Choosing operators to bound the splitting between two spin states: 4 electrons in 5 orbitals of lithium acetylide with its Li–C2–C3 angle at 180°

Lithium acetylide (C₂HLi, SMILES [Li]C#C, with its heavy atoms numbered from the left), with its Li–C2–C3 angle set to 180°. Bond lengths in Å: C2–C3 1.21; C3–H 1.06. We keep 4 electrons in 5 localized RHF/6-31G orbitals, and freeze the other 12. Filled in the mean field: 1 = σ(C3–H), 2 = π(C2–C3). Empty: 3 = p(Li), 4 = π*(C2–C3), 5 = σ*(C3–H).

Let a_p and b_p remove an up and a down electron from orbital p, and E_pq = a_p†a_q + b_p†b_q. Then H = Σ h_pq E_pq + ½ Σ (pq|rs) (E_pq E_rs − δ_qr E_ps) is defined by these rounded integrals, with h_pq = h_qp and (pq|rs) = (qp|rs) = (rs|pq). Any others are set to zero. That can drop small repulsion integrals. With that and the rounding, this H is only a model of the active space. Energies are in millihartree.
h11 = −2100, h22 = −1499, h33 = −512, h44 = −1178, h55 = −1142, h15 = −160, h23 = 136, h24 = 226, h34 = −98
(11|11) = 695, (11|22) = 373, (11|33) = 133, (11|44) = 398, (11|55) = 663, (22|22) = 454, (22|33) = 177, (22|44) = 473, (22|55) = 365, (33|33) = 213, (33|44) = 182, (33|55) = 130, (44|44) = 520, (44|55) = 389, (55|55) = 686
(12|12) = 22, (14|14) = 32, (15|15) = 161, (23|23) = 12, (24|24) = 134, (25|25) = 14, (34|34) = 7, (45|45) = 21
(11|15) = 15, (11|23) = −44, (11|24) = −124, (11|34) = 26, (22|15) = 80, (22|23) = −52, (22|24) = −4, (22|34) = 2, (33|15) = 14, (33|23) = 6, (33|24) = 25, (33|34) = −3, (44|15) = 90, (44|23) = −56, (44|24) = 14, (44|34) = −2, (55|15) = −16, (55|23) = −44, (55|24) = −119, (55|34) = 25
(12|13) = −4, (12|14) = −26, (12|25) = 15, (12|35) = −3, (12|45) = −19, (13|14) = 5, (13|25) = −3, (13|45) = 4, (14|25) = −18, (14|35) = 4, (14|45) = 23, (15|23) = −14, (15|24) = −35, (15|34) = 8, (23|24) = 5, (24|34) = −27, (25|35) = −3, (25|45) = −17, (35|45) = 3

Let E₁ be the lowest energy of this finite-basis H for 4 electrons with total spin 0 (sector 1), and E₂ that for 4 electrons with total spin 1 (sector 2), in the same orbitals. To bound E₂ − E₁ we need both energies from both sides. ⟨H⟩ is linear in the moments γ_pq = ⟨E_pq⟩ and Γ(pq|rs) = ⟨E_pq E_rs⟩ − δ_qr γ_ps, the spin-free one- and two-electron reduced density matrices (RDMs). As H is real, we can take the state to be real, with γ_pq = γ_qp and Γ(pq|rs) = Γ(rs|pq) = Γ(qp|sr). Minimizing ⟨H⟩ over all values of the moments that meet a chosen set of necessary conditions is a semidefinite program, and gives a lower bound (the variational 2-RDM method, or bootstrap).

Our operators are the excitations E_pq, the triplet excitations M_pq = √6 b_p†a_q, the singlet pairs S_pq = b_q a_p + b_p a_q, the triplet pairs T_pq = √6 a_q a_p, the hole pairs S† and T†, and c_p = √2 a_p and c†. The square roots only clear fractions. Averaging a state over all directions of its spin leaves γ and Γ unchanged, so we always do so, for trial states too. Then γ and Γ determine the averages of our operators' products. Normal ordering gives
⟨E_pq†E_rs⟩ = δ_pr γ_qs + Γ(qp|rs)
⟨M_pq†M_rs⟩ = 3δ_pr γ_qs − Γ(qp|rs) − 2Γ(qs|rp)
⟨S_pq†S_rs⟩ = Γ(pr|qs) + Γ(ps|qr)
For holes, add 2δ_pq w_rs + 2δ_rs w_pq − δ_ps w_rq − δ_rq w_ps to each Γ(pq|rs), where w = δ − γ.

The N-representability conditions that we impose are:
- Sum rules, two for the number of electrons and one for the total spin: in sector 1, Σ γ_pp = 4, Σ_r Γ(pq|rr) = 3γ_pq and Σ_r Γ(pr|rq) = 0, and in sector 2, Σ γ_pp = 4, Σ_r Γ(pq|rr) = 3γ_pq and Σ Γ(pq|qp) = −4.
- Box bounds: 0 ≤ γ_pp ≤ 2, 0 ≤ Γ(pp|qq) ≤ 4, and any other γ is within ±1 and Γ within ±2.
- ⟨A†A⟩ ≥ 0 for each single operator A above.
- The square O†O has ⟨O†O⟩ ≥ 0 for every real combination O of the operators in a chosen basis, so that their moment matrix ⟨A†B⟩ is positive semidefinite. It has a block for each type of operator, and the constant 1 counts as type E. Complete blocks give the P (S, T), Q (S†, T†) and G (E, M) conditions.

This H is small enough to diagonalize, so we do that first. To make a trial state for each sector, we take the main kets of its exact lowest state, and optimize and round their amplitudes. Each trial state, which we don't normalize, gives an upper bound. In its kets, pq creates the singlet pair a_p†b_q† + a_q†b_p†, pp creates a_p†b_p†, and a lone p creates a_p†.
ψ₁ = 200|11 22⟩ − 33|11 44⟩ − 17|22 55⟩ − 4|11 34⟩ − 4|12 45⟩ − 3|11 33⟩ − 3|22 44⟩ + 3|44 55⟩ − |12 35⟩ + |15 23⟩
Its energy is U₁ ≈ −4640.567, and its correlation energy, counted from its first ket, is 40. The orbitals hold 1.98, 1.94, 0.00, 0.06 and 0.02 electrons.

ψ₂ = 100|11 2 3⟩ + 91|11 2 4⟩ − 8|55 2 3⟩ − 8|55 2 4⟩ − 4|22 1 5⟩ + 3|15 2 3⟩ − 3|45 1 2⟩ + 2|12 3 5⟩ − |44 2 3⟩ − |45 1 3⟩
Its energy is U₂ ≈ −4429.747, and its correlation energy, counted from the determinant of its most occupied natural orbitals, is 16.9. The orbitals hold 1.98, 1.00, 0.55, 0.45 and 0.02 electrons. We also solve each sector with complete blocks beforehand, and use those bounds and the exact energies to decide when to stop.

Each sector's gap is its U minus its lower bound, a gain is a rise of that bound, and the window on E₂ − E₁ is the sum of the two gaps. We use one basis for both sectors. We start with the operators that come nearest to annihilating ψ₁:
Block E: all but the constant, E11, E22, E31, E32, E41, E42, E51 and E52
Block M: all but M31, M32, M41, M42, M51 and M52
Block S: all but S11, S12 and S22
Block S†: all but S33†, S34†, S35†, S44†, S45† and S55†
Block T: all but T12
Block T†: all but T34†, T35† and T45†
Block c: c3, c4, c5
Block c†: c1†, c2†
The bounds are then −5627 and −5447.

At each step we look for single operators or groups of up to three that would rule out either sector's minimizer, and shortlist them by cheap estimates that use the trial states. We try each candidate by solving both sectors again, and keep the one that narrows the window most per operator. Those that we show or work through are picked afterwards: the winner, the best for each sector alone, and a sample that favours the better ones. We give each with the lowest eigenvalue that its block would have at each sector's minimizer. It can gain only where that is negative. Choices are made before rounding, and ties or very near ties are broken arbitrarily. Gains, losses and computed bounds follow from the rounded gaps, so a very small gain or loss shows as zero. Moments, matrix entries, weights and other diagnostics are each rounded from unrounded values, so they can disagree in the last digits, or show as zero when small. Numbers are computed in floating point unless they are called proved. Proved bounds are rounded outwards, and their differences come from the printed numbers. By the minimizer we mean the optimal moments, taken near their analytic centre if they aren't unique.

Step 1. The gaps are 986 and 1017. We try 23 candidates, and show 9.
The minimizer in sector 1 has Γ(15|23) = 2 (0.03 in ψ₁; coefficient −28 in ⟨H⟩, counting every term with this moment), Γ(15|15) = −2 (−0.17 in ψ₁; coefficient 161 in ⟨H⟩), γ11 = 2, γ22 = 2, γ55 = 0, Γ(15|32) = 0, Γ(15|51) = 0 and Γ(23|32) = 0. For O = E15 − 0.5 E32 + 0.5 E51,
⟨O†O⟩ = [γ55 + Γ(15|51)] + 0.25[γ22 + Γ(23|32)] + 0.25[γ11 + Γ(15|51)] − Γ(15|23) + Γ(15|15) − 0.5Γ(15|32) = 0.00 + 0.50 + 0.50 − 2.00 − 2.00 + 0.00 = −3.00, against 0.80 in ψ₁.
add | eigenvalue in sector 1 | in sector 2 | gain in sector 1 | in sector 2
E32, E42 | −4.0 | −4.9 | 468 | 487
E32, E51 | −4.0 | −4.4 | 528 | 504
E41 | −2.6 | −2.8 | 152 | 150
E42 | −2.6 | −3.2 | 388 | 406
E51 | −2.6 | −2.6 | 482 | 455
M31 | −6.0 | −6.6 | 70 | 67
M42 | −7.8 | −8.5 | 370 | 315
S11 | −5.2 | −5.2 | 388 | 366
S22 | −6.2 | −8.0 | 316 | 339
We keep E51, which moves an electron from σ(C3–H) to σ*(C3–H).

The dual solution is a certificate: it writes ⟨H⟩ as the bound plus nonnegative terms, such as weighted squares. A term's slack is its value in ψ, so the slacks add up to the gap and show where the bound, or ψ, falls short. In a tight certificate, an operator's square can therefore have a large weight only if the operator nearly annihilates ψ. A certificate's split into squares isn't unique, so squares that we quote in different places can come from different splits.

Step 2. The gaps are 504 and 562. We try 21 candidates, and show 10.
Sector 1. Terms with most slack, taking at most one from each block: 134(2 + Γ(24|24)) has 225; 36(2 − Γ(14|25)) has 71; 32(2 + Γ(14|14)) has 63.
Sector 1. The off-diagonal moments that lower the minimizer's energy most, relative to ψ₁, are Γ(24|24) = −2 (−0.32 in ψ₁; coefficient 134 in ⟨H⟩), Γ(14|25) = 2 (0.04 in ψ₁; coefficient −36 in ⟨H⟩) and Γ(14|14) = −2 (−0.03 in ψ₁; coefficient 32 in ⟨H⟩).
Sector 2. Slack in each block or other part of the certificate, leaving out any that rounds to zero: box bounds 507, E 45, M 3, S 4, S† 2, T 1.
The minimizer in sector 2 has Γ(23|23) = −2 (0.00 in ψ₂; coefficient 12 in ⟨H⟩), Γ(24|24) = −2 (0.00 in ψ₂; coefficient 134 in ⟨H⟩), Γ(22|22) = 0.28, Γ(33|33) = 0, Γ(34|34) = 0 and Γ(44|44) = 0. For O = S22 + 0.7 S33 + 0.7 S44,
⟨O†O⟩ = 2Γ(22|22) + 0.98Γ(33|33) + 0.98Γ(44|44) + 2.8Γ(23|23) + 2.8Γ(24|24) + 1.96Γ(34|34) = 0.56 + 0.00 + 0.00 − 5.60 − 5.60 + 0.00 = −10.64, against less than 0.1 in ψ₂.
add | eigenvalue 1 | eigenvalue 2 | gain 1 | gain 2
E41 | −2.6 | −2.8 | 150 | 149
E41, E52 | −4.0 | −4.3 | 191 | 193
E42 | −2.0 | −2.4 | 256 | 269
M32, M42, M51 | −12 | −13 | 363 | 322
M42 | −7.0 | −7.3 | 313 | 280
M51 | −3.8 | −3.0 | 81 | 62
M52 | −4.6 | −5.7 | 106 | 97
S11 | −4.1 | −4.3 | 89 | 102
S22 | −6.3 | −7.7 | 297 | 329
S33†, S34†, S44† | −7.2 | −8.2 | 341 | 343
We keep S22, which takes a singlet pair from π(C2–C3).

Step 3. The gaps are 206.5 and 233.0. We try 17 candidates, and show 7.
Sector 1. Slack by part: box bounds 166, E 28, M 4, S 7, S† 2.
Sector 1. Terms with most slack: 36(2 − Γ(14|25)) has 71; 32(2 + Γ(14|14)) has 63; the square of E15 − 0.69 E24 + 0.34 E51 − 0.26 E23 + … with weight 172 has 26.
Sector 1. Off the diagonal, the energy is lowered most by Γ(14|25) = 2 (0.04 in ψ₁; coefficient −36 in ⟨H⟩), Γ(14|14) = −2 (−0.03 in ψ₁; coefficient 32 in ⟨H⟩) and Γ(15|24) = 0.49 (0.04 in ψ₁; coefficient −70 in ⟨H⟩).
Sector 2. Slack by part: box bounds 167, E 53, M 3, S 5, S† 4, T 1.
The minimizer in sector 2 has Γ(13|14) = −2 (0.00 in ψ₂; coefficient 10 in ⟨H⟩), Γ(11|11) = 1.61, Γ(33|44) = 0.04 and Γ(34|43) = −0.04. For O = S34 + 0.7 S11,
⟨O†O⟩ = [Γ(33|44) + Γ(34|43)] + 0.98Γ(11|11) + 2.8Γ(13|14) = 0.00 + 1.58 − 5.60 = −4.02, against 2.0 in ψ₂.
add | eigenvalue 1 | eigenvalue 2 | gain 1 | gain 2
E31 | −2.0 | −2.2 | 31.2 | 31.8
E31, E41, E52 | −4.0 | −4.3 | 162.3 | 166.1
E41 | −2.7 | −2.8 | 148.6 | 152.1
M41 | −6.6 | −6.8 | 155.7 | 126.5
S11 | −4.0 | −4.3 | 90.0 | 110.4
S44† | −2.6 | −2.9 | 63.5 | 63.9
T12 | −0.89 | −1.0 | 47.9 | 29.5
We keep E41, which moves an electron from σ(C3–H) to π*(C2–C3). The new certificate in sector 2 has E41 in the square of E25 − 0.89 E14 − 0.28 E54 − 0.15 E41 + …, with weight 119, and its cross terms with E41 supply all of the coefficient −36 of Γ(14|25) in ⟨H⟩.

Step 4. The gaps are 57.9 and 80.9. We try 17 candidates, and show 8.
Sector 1. Terms with most slack: the square of E15 − 0.57 E24 + 0.32 E51 − 0.21 E23 + … with weight 213 has 26; 6.0(2 − Γ(13|25)) has 12.
The minimizer in sector 2 has Γ(13|25) = 2 (0.00 in ψ₂; coefficient −6 in ⟨H⟩), Γ(15|23) = 0.39 (0.00 in ψ₂; coefficient −28 in ⟨H⟩), γ11 = 1.80, γ55 = 0.17, Γ(11|33) = 0.98, Γ(13|31) = −0.50, Γ(22|55) = 0.29 and Γ(25|52) = −0.14. For O = M25 + 0.5 M31,
⟨O†O⟩ = [3γ55 − 2Γ(22|55) − Γ(25|52)] + 0.25[3γ11 − 2Γ(11|33) − Γ(13|31)] − [Γ(13|25) + 2Γ(15|23)] = 0.07 + 0.99 − 2.78 = −1.72, against 1.1 in ψ₂.
add | eigenvalue 1 | eigenvalue 2 | gain 1 | gain 2
E31 | −1.2 | −1.5 | 12.0 | 12.3
E42 | −0.20 | −0.11 | 19.0 | 13.2
M31 | −0.76 | −1.4 | 12.4 | 12.5
M41 | −0.26 | −0.090 | 12.6 | 0.4
S11 | −0.12 | −0.35 | 10.8 | 27.1
S12 | −1.5 | −2.0 | 26.8 | 22.0
S45† | −0.21 | −0.14 | 10.2 | 4.0
T12 | −0.58 | −0.54 | 10.5 | 5.5
We keep S12, which takes a singlet pair from σ(C3–H) and π(C2–C3). The new certificate in sector 1 has S12 in the square of S45 − 0.25 S25 + 0.16 S35 − 0.13 S12 + …, with weight 149, and its cross terms with S12 supply all of the coefficient −6 of Γ(13|25) in ⟨H⟩.

Step 5. The gaps are 31.1 and 58.9. We try 22 candidates, and show 6.
The minimizer in sector 2 has Γ(15|15) = −0.51 (−0.17 in ψ₂; coefficient 161 in ⟨H⟩), Γ(11|11) = 1.57 and Γ(55|55) = 0.00. For O = S55 + 0.3 S11,
⟨O†O⟩ = 2Γ(55|55) + 0.18Γ(11|11) + 1.2Γ(15|15) = 0.00 + 0.28 − 0.61 = −0.33, against 0.19 in ψ₂.
add | eigenvalue 1 | eigenvalue 2 | gain 1 | gain 2
E11, E22, E42 | −0.090 | −0.32 | 9.9 | 34.5
M31, M41, M52 | −0.10 | −0.068 | 3.8 | 1.2
M41 | −0.057 | −0.031 | 1.6 | 0.8
S11 | −0.17 | −0.38 | 14.2 | 30.0
S44†, S55† | −0.20 | −0.36 | 10.6 | 21.3
T12 | −0.0023 | 0 | 0.1 | 0.0
We keep S11, which takes a singlet pair from σ(C3–H). To see why S55 and S11 go together, note that S55|55 2 3⟩ = S11|11 2 3⟩. These kets have amplitudes −8 and 100 in ψ₂, so they cancel in S55 + 0.08 S11. Its square averages to 0.00011 in ψ₂, against 0.028 for S55 alone. The new certificate in sector 2 has S11 in the square of S55 − 0.3 S15 + 0.2 S11 + 0.18 S44 + …, with weight 128, and its cross terms with S11 supply 101 of the coefficient 161 of Γ(15|15) in ⟨H⟩.

Step 6. The gaps are 16.85 and 28.91. We try 23 candidates, and show 6.
Sector 2. Terms with most slack: the square of E15 − 0.67 E24 − 0.56 E33 − 0.46 E23 + … with weight 89 has 8; the square of S55 + 0.26 S44 + 0.2 S11 − 0.16 S24 + … with weight 114 has 6.
Sector 2. Off the diagonal, the energy is lowered most by Γ(15|15) = −0.34 (−0.17 in ψ₂; coefficient 161 in ⟨H⟩), Γ(11|24) = 0.08 (0.00 in ψ₂; coefficient −248 in ⟨H⟩), Γ(15|22) = −0.09 (0.03 in ψ₂; coefficient 160 in ⟨H⟩) and Γ(15|24) = 0.13 (0.01 in ψ₂; coefficient −70 in ⟨H⟩).
The minimizer in sector 1 has Γ(15|24) = 0.34 (0.04 in ψ₁; coefficient −70 in ⟨H⟩), γ11 = 1.97, γ22 = 1.92, γ55 = 0.027, Γ(15|15) = −0.22, Γ(15|42) = −0.03, Γ(15|51) = 0.001 and Γ(24|42) = 0.00. For O = E15 − 0.2 E42 + 0.1 E51,
⟨O†O⟩ = [γ55 + Γ(15|51)] + 0.04[γ22 + Γ(24|42)] + 0.01[γ11 + Γ(15|51)] − 0.4Γ(15|24) + 0.2Γ(15|15) − 0.04Γ(15|42) = 0.028 + 0.077 + 0.020 − 0.136 − 0.044 + 0.001 = −0.054, against 0.064 in ψ₁.
add | eigenvalue 1 | eigenvalue 2 | gain 1 | gain 2
E32 | −0.0078 | −0.064 | 0.89 | 3.46
E42 | −0.12 | −0.027 | 8.25 | 3.09
M41, M52 | −0.025 | −0.0071 | 1.33 | 0.20
M42 | −0.017 | 0 | 0.43 | 0.00
M51 | −0.022 | −0.0082 | 0.45 | 0.03
S55† | −0.020 | −0.12 | 0.93 | 8.11
We keep E42, which moves an electron from π(C2–C3) to π*(C2–C3).

Step 7. The gaps are 8.60 and 25.82. We try 21 candidates, and show 7.
Sector 1. Slack by part: E 1.6, M 3.4, S 2.7, S† 0.5, T 0.4.
Sector 2. Slack by part: E 11.7, M 1.0, S 9.8, S† 2.9, T 0.4.
The minimizer in sector 2 has Γ(11|11) = 1.825 (1.98 in ψ₂), Γ(15|15) = −0.33 (−0.17 in ψ₂; coefficient 161 in ⟨H⟩), γ11 = 1.912, γ55 = 0.08 and Γ(55|55) = 0.06. For O = S11† + 0.2 S55†,
⟨O†O⟩ = [4 − 4γ11 + 2Γ(11|11)] + 0.04[4 − 4γ55 + 2Γ(55|55)] + 0.8Γ(15|15) = 0.002 + 0.152 − 0.264 = −0.110, against 0.054 in ψ₂.
add | eigenvalue 1 | eigenvalue 2 | gain 1 | gain 2
E11, E22 | −0.018 | −0.12 | 2.14 | 13.84
E52 | −0.0028 | −0.024 | 0.13 | 0.81
M51 | −0.017 | 0 | 0.37 | 0.00
M52 | −0.00064 | −0.020 | 0.02 | 0.56
S44†, S55† | −0.047 | −0.12 | 2.30 | 7.95
S45† | −0.0026 | −0.0036 | 0.02 | 0.21
S55† | −0.028 | −0.11 | 1.33 | 7.26
We keep S55†, which puts a singlet pair into σ*(C3–H). Note that S11†|55 2 3⟩ = S55†|11 2 3⟩. These kets have amplitudes −8 and 100 in ψ₂, so they cancel in S11† + 0.08 S55†. Its square averages to 0.00033 in ψ₂, against 0.028 for S11† alone. The new certificate in sector 2 has S55† in the square of S11† − 0.19 S15† + 0.13 S55† − 0.09 S24† + …, with weight 90, and its cross terms with S55† supply 46 of the coefficient 161 of Γ(15|15) in ⟨H⟩.

Step 8. The gaps are 7.27 and 18.56. We try 25 candidates, and show 8.
Sector 2. Terms with most slack: the square of E15 − 0.57 E33 − 0.53 E23 + 0.46 E34 + … with weight 97 has 4.0; the square of S45 − 0.54 S25 + 0.26 S35 + 0.19 S14 + … with weight 96 has 2.6; the square of S14† − 0.84 S12† + 0.15 S13† − 0.1 S25† with weight 51 has 1.0.
The minimizer in sector 2 has γ44 = 0.39 (0.45 in ψ₂) and Γ(11|24) = 0.06 (0.00 in ψ₂; coefficient −248 in ⟨H⟩). For A = E24, B = E33, C = E43 and D = E11,
⟨A†A⟩ = γ44 + Γ(24|42) = 0.015
⟨A†B⟩ = Γ(24|33) = −0.026, ⟨B†B⟩ = γ33 + Γ(33|33) = 0.578
⟨A†C⟩ = Γ(24|34) = 0.002, ⟨B†C⟩ = Γ(33|34) = 0.000, ⟨C†C⟩ = γ33 + Γ(34|43) = 0.57
⟨A†D⟩ = Γ(11|24) = 0.059, ⟨B†D⟩ = Γ(11|33) = 1.132, ⟨C†D⟩ = Γ(11|34) = 0.880, ⟨D†D⟩ = γ11 + Γ(11|11) = 3.86
So O = A + 0.6B + 0.4C − 0.3D has ⟨O†O⟩ = −0.022, against 0.015 in ψ₂.
add | eigenvalue 1 | eigenvalue 2 | gain 1 | gain 2
E11 | −0.00012 | −0.066 | 0.01 | 3.80
E11, E22, E32 | −0.012 | −0.16 | 1.66 | 8.67
E32 | −0.0055 | −0.13 | 0.53 | 4.20
M42 | −0.022 | 0 | 0.86 | 0.00
M51 | −0.0049 | 0 | 0.05 | 0.00
S33† | −0.000010 | −0.000008 | 0.00 | 0.00
S34†, S44† | −0.036 | −0.034 | 1.14 | 1.02
S44† | −0.033 | −0.014 | 0.97 | 0.69
We keep E32, which moves an electron from π(C2–C3) to p(Li).

Step 9. The gaps are 6.74 and 14.36. We try 24 candidates, and show 8.
The minimizer in sector 1 has γ55 = 0.024 (0.016 in ψ₁). For A = E55, B = E11 and C = 1,
⟨A†A⟩ = γ55 + Γ(55|55) = 0.0459
⟨A†B⟩ = Γ(11|55) = 0.0002, ⟨B†B⟩ = γ11 + Γ(11|11) = 3.9499
⟨A†C⟩ = γ55 = 0.0240, ⟨B†C⟩ = γ11 = 1.9759, ⟨C†C⟩ = 1
So O = A + 0.97B − 1.94C has ⟨O†O⟩ = −0.0033, against 0.00084 in ψ₁.
add | eigenvalue 1 | eigenvalue 2 | gain 1 | gain 2
1, E11 | −0.0034 | −0.050 | 1.13 | 4.47
E11 | −0.00018 | −0.050 | 0.01 | 2.55
E52 | −0.0029 | −0.0077 | 0.11 | 0.50
M31, M41 | −0.0012 | −0.0045 | 0.03 | 0.16
M51 | −0.0032 | 0 | 0.03 | 0.00
M52 | −0.0025 | −0.00027 | 0.05 | 0.01
S33† | −0.000024 | −0.00020 | 0.00 | 0.01
S44† | −0.034 | −0.010 | 1.45 | 0.52
We keep the constant and E11. The sum E11 + E55 counts the electrons in σ(C3–H) and σ*(C3–H) together, and that number fluctuates much less than its parts: its variance is 0.00022 in ψ₂, against 0.032 for E11 alone. The new certificate in sector 2 has E11 in the square of E11 + 0.89 E55 − 0.58 E24 − 2.14 + …, with weight 177.

Step 10. The gaps are 5.61 and 9.89. We try 18 candidates, and show 7.
The minimizer in sector 2 has Γ(12|21) = −1.007 (−0.990 in ψ₂; coefficient 22 in ⟨H⟩), Γ(12|25) = −0.112 (−0.04 in ψ₂; coefficient 30 in ⟨H⟩), γ22 = 1.009 and Γ(25|52) = −0.01. For O = E12 + 0.1 E52,
⟨O†O⟩ = [γ22 + Γ(12|21)] + 0.01[γ22 + Γ(25|52)] + 0.2Γ(12|25) = 0.0020 + 0.0100 − 0.0224 = −0.0104, against 0.013 in ψ₂.
add | eigenvalue 1 | eigenvalue 2 | gain 1 | gain 2
E31 | −0.000034 | −0.0059 | 0.01 | 0.47
E52 | −0.0021 | −0.021 | 0.05 | 1.93
M41 | −0.000085 | −0.00090 | 0.01 | 0.01
M42 | −0.029 | −0.0013 | 0.72 | 0.03
M42, M51 | −0.10 | −0.024 | 2.48 | 1.00
S33† | −0.000007 | −0.000079 | 0.00 | 0.00
S34†, S44† | −0.034 | −0.030 | 0.84 | 0.70
We keep E52, which moves an electron from π(C2–C3) to σ*(C3–H). The new certificate in sector 2 has E52 in the square of E12 − 0.86 E14 + 0.33 E25 + 0.1 E52 + …, with weight 93, and its cross terms with E52 supply 18 of the coefficient 30 of Γ(12|25) in ⟨H⟩.

Step 11. The gaps are 5.56 and 7.96. We try 15 candidates, and show 9.
Sector 1. Terms with most slack: the square of E45 + 0.24 E14 − 0.21 E25 − 0.18 E21 + … with weight 93 has 1.3; the square of S45 − 0.17 S13 + 0.12 S35 − 0.1 S12 + … with weight 150 has 1.1; the square of M44 − 0.83 M11 − 0.54 M55 − 0.31 M43 + … with weight 30 has 0.5.
Sector 1. Off the diagonal, the energy is lowered most by Γ(15|15) = −0.199 (−0.169 in ψ₁; coefficient 161 in ⟨H⟩), γ23 = −0.018 (0.000 in ψ₁; coefficient 272 in ⟨H⟩) and Γ(14|25) = 0.15 (0.04 in ψ₁; coefficient −36 in ⟨H⟩).
The minimizer in sector 1 has Γ(14|25) = 0.15 (0.04 in ψ₁; coefficient −36 in ⟨H⟩) and Γ(15|15) = −0.199 (−0.169 in ψ₁; coefficient 161 in ⟨H⟩). For A = M15, B = M51 and C = M42,
⟨A†A⟩ = 3γ55 − 2Γ(11|55) − Γ(15|51) = 0.060
⟨A†B⟩ = −3Γ(15|15) = 0.60, ⟨B†B⟩ = 3γ11 − 2Γ(11|55) − Γ(15|51) = 5.93
⟨A†C⟩ = −2Γ(14|25) − Γ(15|24) = −0.34, ⟨B†C⟩ = −2Γ(12|45) − Γ(15|42) = 0.00, ⟨C†C⟩ = 3γ22 − 2Γ(22|44) − Γ(24|42) = 5.82
So O = A − 0.1B + 0.06C has ⟨O†O⟩ = −0.021, against 0.011 in ψ₁.
add | eigenvalue 1 | eigenvalue 2 | gain 1 | gain 2
E31 | −0.00011 | −0.0037 | 0.01 | 0.36
M31 | −0.000023 | −0.00075 | 0.00 | 0.02
M32 | −0.00012 | −0.000052 | 0.01 | 0.00
M41 | −0.000070 | −0.000009 | 0.00 | 0.00
M42 | −0.030 | −0.000014 | 0.79 | 0.00
M42, M51 | −0.10 | −0.012 | 2.50 | 0.42
S34†, S44† | −0.031 | −0.033 | 0.79 | 0.60
S45† | −0.0012 | 0 | 0.06 | 0.00
T12 | −0.00011 | 0 | 0.00 | 0.00
We keep M42 and M51. Note that M15|22 55⟩ = −M51|11 22⟩. These kets have amplitudes −17 and 200 in ψ₁, so they cancel in M15 − 0.085 M51. Its square averages to 0.0025 in ψ₁, against 0.046 for M15 alone. The new certificate in sector 1 has M51 in the square of M15 + 0.13 M55 + 0.12 M22 − 0.09 M51 + …, with weight 103, and its cross terms with M51 supply 58 of the coefficient 161 of Γ(15|15) in ⟨H⟩.

Step 12. The gaps are 3.06 and 7.54. We try 15 candidates, and show 6.
Sector 1. Terms with most slack: the square of E45 + 0.54 E14 − 0.44 E21 − 0.4 E53 + … with weight 73 has 0.9; the square of S44 + 0.18 S22 + 0.16 S55 + 0.15 S34 + … with weight 136 has 0.36; the square of M44 − 0.41 M15 − 0.27 M43 − 0.23 M22 + … with weight 67 has 0.26.
Sector 2. Terms with most slack: the square of E14 − 0.71 E12 − 0.42 E25 + 0.28 E54 + … with weight 104 has 2.0; the square of S24 − 0.9 S44 − 0.76 S55 − 0.61 S34 + … with weight 34 has 0.8.
The minimizer in sector 1 has this moment matrix. For A = S12† and B = S45†,
⟨A†A⟩ = 2 − γ11 − γ22 + Γ(11|22) + Γ(12|21) = 0.00489
⟨A†B⟩ = Γ(14|25) + Γ(15|24) = 0.1006, ⟨B†B⟩ = 2 − γ44 − γ55 + Γ(44|55) + Γ(45|54) = 1.93
So O = A − 0.05B has ⟨O†O⟩ = −0.00035, against 0.0010 in ψ₁.
add | eigenvalue 1 | eigenvalue 2 | gain 1 | gain 2
E31 | −0.00010 | −0.0046 | 0.01 | 0.41
M31 | 0 | −0.00056 | 0.00 | 0.00
M32 | −0.00079 | −0.0012 | 0.03 | 0.05
S33†, S34†, S44† | −0.044 | −0.087 | 1.04 | 0.61
S44† | −0.040 | −0.0088 | 0.95 | 0.14
S45† | −0.00048 | 0 | 0.01 | 0.00
We keep S44†, which puts a singlet pair into π*(C2–C3). Note that S22†|11 44⟩ = S44†|11 22⟩. These kets have amplitudes −33 and 200 in ψ₁, so they cancel in S22† + 0.17 S44†. Its square averages to 0.0041 in ψ₁, against 0.11 for S22† alone. The new certificate in sector 1 has S44† in the square of S11† + 0.32 S22† + 0.32 S15† + 0.08 S44† + …, with weight 50, and its cross terms with S44† supply 16 of the coefficient 32 of Γ(14|14) in ⟨H⟩.

With 14 operators added, the gaps are 2.106 and 7.40. We stop here, because little is left to gain in this way. Complete blocks would leave 1.976 and 6.66. This is what each of the earlier choices is now worth:
operators | loss in sector 1 if removed | in sector 2
E51 | 5.89 | 7.06
S22 | 1.31 | 8.21
E41 | 0.009 | 0.81
S12 | 0.292 | 0.31
S11 | 0.862 | 2.04
E42 | 11.12 | 3.42
S55† | 0.523 | 0.25
E32 | 1.43 | 1.64
1, E11 | 0.850 | 5.88
E52 | 0.007 | 1.39
M42, M51 | 2.70 | 0.29

The sum-of-squares certificate for the conditions that we chose, rounded to rational numbers and verified in exact arithmetic, proves E₁ ≥ −4642.674. These are some of its main squares:
weight | operator | slack
356 | E15 − 0.27 E55 − 0.25 E11 + 0.51 + … | 0.14
178 | E55 + 0.98 E11 − 0.68 E24 − 1.97 + … | 0.19
127 | M15 − 0.15 M23 − 0.09 M51 − 0.06 M24 + … | 0.14
110 | S44 − 0.3 S23 + 0.24 S24 + 0.17 S22 + … | 0.08
The sum E11 + E55 counts the electrons in σ(C3–H) and σ*(C3–H) together, and that number fluctuates much less than its parts: its variance is 0.00087 in ψ₁, against 0.030 for E55 alone.

The sum-of-squares certificate for the conditions that we chose, rounded to rational numbers and verified in exact arithmetic, proves E₂ ≥ −4437.15. These are some of its main squares:
weight | operator | slack
397 | E15 − 0.2 E33 − 0.16 E11 + 0.35 + … | 0.7
185 | E11 + 0.98 E55 − 0.64 E24 − 2.08 + … | 0.1
116 | E13 + 0.34 E54 − 0.25 E53 − 0.24 E45 + … | 0.5
40 | M15 + 0.19 M23 − 0.16 M24 − 0.15 M11 + … | 0.3
Since E15 takes an electron from the nearly empty σ*(C3–H), it nearly annihilates ψ₂, and its square averages to only 0.018 there.

With the trial states, we have proved −4642.68 ≤ E₁ ≤ −4640.56 and −4437.15 ≤ E₂ ≤ −4429.74, and so 203.41 ≤ E₂ − E₁ ≤ 212.94. In particular, sector 1 is the lower. This holds for this rounded H, and is not a bound for the real molecule. Our earlier diagonalization gave E₂ − E₁ ≈ 210.17.